Ground state of 3 logarithmic charges on the interval (−1, 2) beside 3 fixed charges

3 classical unit charges move on the interval (−1, 2), with the pair energy −ln|x − x′|. Each also has the energy U(x) = −(1/2) ln|x + 1| − 2 ln|x| − 3 ln|x − 2|, from a charge 1/2 fixed at −1, a charge 2 fixed at 0 and a charge 3 fixed at 2. Find the lowest energy E₀, and how many charges lie on each side of 0.

Bounds, including the cost of any other n, are rounded outwards (lower ones down, upper ones up). Gaps come from the printed bounds.

With the order fixed, and the number n of charges left of 0, every term is convex, so the energy lies above its tangent plane and a stationary point is that sector's minimum. Following Stieltjes, let y = Π(x − x_i). The force on x_i from the other mobile charges is y″/(2y′), and must equal U′ = −(1/2)/(x + 1) − 2/x − 3/(x − 2). So (x³ − x² − 2x)y″ + (11x² − 8)y′ vanishes at all 3 zeros of y, and is a multiple of y. The leading power fixes the factor as 39x + λ, with λ still free.

Moving 39xy to the left leaves a tridiagonal eigenvalue problem for λ:
1 ↦ −39x
x ↦ −28x² − 8
x² ↦ −15x³ − 2x² − 20x
x³ ↦ −6x³ − 36x²
The leading minors of λ minus this matrix, by the three-term recursion, are
λ
λ² − 312
λ³ + 2λ² − 872λ − 624
λ⁴ + 8λ³ − 1400λ² − 5856λ + 164736

The last has 4 real roots. Each gives a y with a different n, as isolating its zeros in interval arithmetic shows, so every sector is covered. Σx and E use the unrounded zeros.
λ | Σx | zeros | n | E, at least
−37.858 | −2.124 | −0.95, −0.747, −0.427 | 3 | −0.7034
−13.582 | −0.505 | −0.93, −0.64, 1.065 | 2 | −3.532400
9.416 | 1.028 | −0.887, 0.665, 1.25 | 1 | −2.8080
34.024 | 2.668 | 0.419, 0.879, 1.37 | 0 | 1.6536
Each sector attains its E, so −3.532400 ≤ E₀ ≤ −3.532399, with n = 2. Any other n costs at least 0.72 more. For n = 2, y ≈ x³ + 0.5055x² − 1.077x − 0.6342.

Cluster bounds, for comparison. Averaging over all subsets of m charges, E is 6/(m(m − 1)) times the mean energy of a subset in the weaker field tU, with t = (m − 1)/2. The same equation gives a subset's minimum. The last column is the gap per pair, relative to the unit coupling.
m | t | best positions | minimum | factor | lower bound | gap
2 | 1/2 | −0.885, 1.054 | −1.73786 | 3 | −5.214 | 56%